Frustrating spins 1 on a tetrahedron

All 4 sites have spin s = 1. H = Σ J Sᵢ·Sⱼ over 6 bonds:
J = 4 on 2–4
J = 1 on 1–2, 2–3
J = x on 1–3, 1–4, 3–4
As x rises from 0, bound the first point x* at which the ground state's total spin changes.

Bounds are rounded outwards (lower ones down, upper ones up), and the intercepts and slopes of the states' lines are rounded up. Percentages come from the printed bounds.

Write H = A + xB. For x ≤ 0, Lieb–Mattis applies to the sublattices {1,3,4} and {2}, of spins 3×1 = 3 and 1, so S = 2. Let E be the lowest energy with S = 2, and F that of the other 4 sectors. Certified diagonalization (<0.1 s) gives, at x = 0:
S | multiplets | energy ≥ | slope ⟨B⟩ ≤
0 | 3 | −8.001 | −1.999
1 | 6 | −8.350 | −0.395
2 | 6 | −8.935 | 2.492
3 | 3 | −3.275 | 2.494
4 | 1 | 5.999 | 3.001

Split B into solvable pieces, with S(…) summing spins:
  0.5 S(1,3,4)² ≥ 0
Subtract the squares' s(s+1) terms, 1.5×2 = 3. So B ≥ −3. By Weyl, F ≥ −8.35 − 3x while E's state at x = 0 gives E ≤ −8.934 + 2.492x, so x* ≥ 0.584/5.492 ≥ 0.106.

E and F are concave, so they lie above their chords and below their states' lines ⟨A⟩ + x⟨B⟩. The spin holds while one of E's lines is under F's chords, and has changed once one of F's lines is under E's chords. A coarse scan first finds the spin changed at x = 0.5, so start there.
x = 0.5: E ≥ −7.787 with line −8.802 + 2.033x, and F ≥ −9.001 (S = 0) with line −7.999 − 1.999x.
  −8.934 + 2.492x minus F's chord is −0.584 at 0 and 1.313 at 0.5, so x* ≥ 0.5×0.584/1.897 ≥ 0.153.
  S = 1's line from x = 0, −8.349 − 0.395x, minus E's chord is 0.586 at 0 and −0.7595 at 0.5, so x* ≤ 0.5×0.586/1.3455 ≤ 0.218.
x = 0.2: E ≥ −8.449 with line −8.919 + 2.355x, and F ≥ −8.437 (S = 1) with line −8.341 − 0.472x.
  [0, 0.2] is safe: at worst, at 0.2, −8.448 < −8.437.
  −8.919 + 2.355x minus F's chord is −0.011 at 0.2 and 1.2595 at 0.5, so x* ≥ 0.2 + 0.3×0.011/1.2705 ≥ 0.2025.
  −8.341 − 0.472x minus E's chord is 0.0136 at 0.2 and −0.79 at 0.5, so x* ≤ 0.2 + 0.3×0.0136/0.8036 ≤ 0.2051.
x = 0.206: E ≥ −8.4348 with line −8.9188 + 2.3502x, and F ≥ −8.4392 (S = 1) with line −8.3412 − 0.4751x.
  −8.9188 + 2.3502x minus F's chord is −0.01176 at 0.2 and 0.0045412 at 0.206, so x* ≥ 0.2 + 0.006×0.01176/0.0163012 ≥ 0.2043.
  −8.3412 − 0.4751x minus E's chord is 0.01278 at 0.2 and −0.0042706 at 0.206, so x* ≤ 0.2 + 0.006×0.01278/0.0170506 ≤ 0.2045.

So 0.2043 ≤ x* ≤ 0.2045. The width is 0.098% of the lower end, and Weyl's bound reached 52% of that end. To first order in x, S = 1 would cross at (−8.35 + 8.935)/(2.492 + 0.395) ≈ 0.203. Classical spins start to cant near 0.333. Further diagonalization finds a ground state with S = 1 at x = 0.205; S = 0 at x = 0.5, 1, 1.5, 2, 3 and 5; S = 1 at x = 10.